Bounds on the spin states of an octahedral d⁶ complex

The cluster has seven orbitals and 10 electrons, with model parameters in eV:
- ion A: orbitals xz, yz, xy, z² and x²−y² at ε = −25.2, with z² and x²−y² raised by 1; U = 6, J = 0.8
- ligand L: orbitals z² and x²−y² at ε = 0; no interaction
Each atom has Σ εᵢnᵢ + U Σ nᵢ↑nᵢ↓, plus Kanamori's (U − 5J/2)nᵢnⱼ − 2J Sᵢ·Sⱼ + J(c†ᵢ↑c†ᵢ↓cⱼ↓cⱼ↑ + h.c.) for each pair of its orbitals. The hopping −t Σσ (c†ᵢσ cⱼσ + h.c.) has t = 2.55 for A(z²)–L(z²) and A(x²−y²)–L(x²−y²). Ligand orbitals are named after the d orbitals whose symmetry they share.

E(S) is this finite model's lowest energy with total spin S, measured from −89.6 eV, the rounded minimum without hopping. Which spin is lowest, and how much of the Hilbert space does a proof need?

Bounds are rounded outwards (lower ones down, upper ones up, after a tiny safety margin that can shift even round values). Unless stated otherwise, differences and percentages come from the printed numbers.

Write n(s) for an atom with n electrons and spin s. The atomic multiplets used below are
- A: 6(2) at −89.6; 6(1) at −87; 6(0) at −86.060; 7(3/2) at −87.6 and −86.6; 7(1/2) at −85.872, −85.2 and −84.487; 8(1) at −82, −81 and −80; 8(0) at −80.4 and −79.808
- L: 0 for any filling

Sort the states of spin S into classes by the multiplet on each atom. If a state's parts have lengths xₖ, then ⟨H⟩ ≥ Σ fₖxₖ² − 2Σ τₖₗxₖxₗ, where fₖ is class k's atomic energy and τₖₗ, for l < k, is the norm of the hopping between two classes. So this comparison matrix's lowest eigenvalue bounds E(S) from below. H also conserves the parity of the electron count in each of {A(z²), L(z²)}, {A(x²−y²), L(x²−y²)}, A(xz), A(yz) and A(xy), so each parity sector can have its own matrix, and E(S) is at least the least of their bounds. Numerically a lowest state lies in (even, even, even, even, even) for S = 0, (odd, even, even, odd, even) for S = 1 and (odd, odd, odd, odd, even) for S = 2. There the matrix has 17 classes for S = 0, 12 classes for S = 1 and three classes for S = 2, of which the table lists the main ones.

class | A L | f | τ to earlier rows, S = 0 | τ to earlier rows, S = 1 | τ to earlier rows, S = 2 | x² at the bound, S = 0 | true weight
1 | 6(2) 4(0) | 0 | no such state | no such state | – | – | –
2 | 7(3/2) 3(1/2) | 2 | no such state | – | no such state | – | –
3 | 6(1) 4(0) | 2.6 | no such state | 2.78 to 2 | no such state | – | –
4 | 7(3/2) 3(1/2) | 3 | no such state | no such state | 3.61 to 1 | – | –
5 | 6(0) 4(0) | 3.54 | – | no such state | no such state | 0.227 | 0.248
6 | 7(1/2) 3(1/2) | 3.728 | 4.84 to 5 | no such state | no such state | 0.500 | 0.517
7 | 7(1/2) 3(1/2) | 4.4 | no such state | 2.60 to 3 | no such state | – | –
8 | 7(1/2) 3(1/2) | 5.113 | no such state | 1.90 to 3 | no such state | – | –
9 | 8(1) 2(1) | 7.6 | 4.18 to 6 | no such state | no such state | 0.112 | 0.114
10 | 8(1) 2(0) | 8.6 | no such state | 3.61 to 2, 2.55 to 7, 1.93 to 8 | no such state | – | –
11 | 8(1) 2(1) | 8.6 | no such state | 1.47 to 2, 2.75 to 7, 1.58 to 8 | no such state | – | –
12 | 8(0) 2(0) | 9.2 | 3.41 to 6 | no such state | no such state | 0.057 | 0.058
13 | 8(1) 2(1) | 9.6 | no such state | no such state | 3.61 to 4 | – | –
14 | 8(0) 2(0) | 9.792 | 2.68 to 6 | no such state | no such state | 0.030 | 0.026
the rest | … | … | … | … | … | 0.074 | 0.037

With their entries unrounded, the whole matrices' lowest eigenvalues are at least −3.696, −3.443 and −2.762. Next, keep all states below a cut in f. Alone they give an upper bound. Keeping their coupling to the rest, whose own block is replaced by floors from its comparison matrix, gives a lower bound. For S = 0 the cuts keep 0, 0, 95, 148 and 185 of 196 states. The last row is a verified diagonalization, and the others took 0.6 s in all.

method | E(0) | E(1) | E(2)
classes by charge alone | ≥ −3.856 | ≥ −3.643 | ≥ −3.229
classes by multiplet | ≥ −3.696 | ≥ −3.443 | ≥ −2.762
classes by multiplet and parity | ≥ −3.696 | ≥ −3.443 | ≥ −2.762
cut at 1 eV | ≥ −3.696 | ≥ −3.443 | [−2.762, 0.001]
cut at 3 eV | ≥ −3.696 | [−3.443, −0.492] | [−2.762, 0.001]
cut at 6 eV | [−3.696, −1.206] | [−3.274, −1.391] | [−2.762, −2.405]
cut at 10 eV | [−3.696, −3.137] | [−2.769, −2.574] | [−2.762, −2.761]
cut at 16 eV | [−3.497, −3.147] | [−2.769, −2.669] | [−2.762, −2.761]
all states | [−3.4783, −3.4782] | [−2.7687, −2.7686] | [−2.7615, −2.7614]

For S = 0 the multiplet bound in the sector shown misses the last row's upper end by 0.2178 eV, or 6.3% of |E(0)|, which measures the gain from hopping. Making the true state's couplings between classes all negative accounts for 28% of the unrounded slack; that part is interference around loops of classes. The ground state is a singlet, and the triplet is 709.5 to 709.7 meV higher. Given its upper bound, the rows down to classes by multiplet already exclude the other spins shown.

With every hopping scaled, the bound by multiplet and parity and a numerical eigenvector give these brackets.

factor | E(0) | E(1) | E(2) | width/|E(0)|
0.25 | [2.210, 2.223] | [1.333, 1.357] | [−0.25612, −0.25611] | –
0.5 | [0.444, 0.500] | [0.018, 0.176] | [−0.90441, −0.90440] | –
1.5 | [−8.266, −7.844] | [−7.368, −6.075] | [−4.93821, −4.93820] | 5.4%
2 | [−13.055, −12.425] | [−11.481, −9.557] | [−7.25572, −7.25571] | 5.1%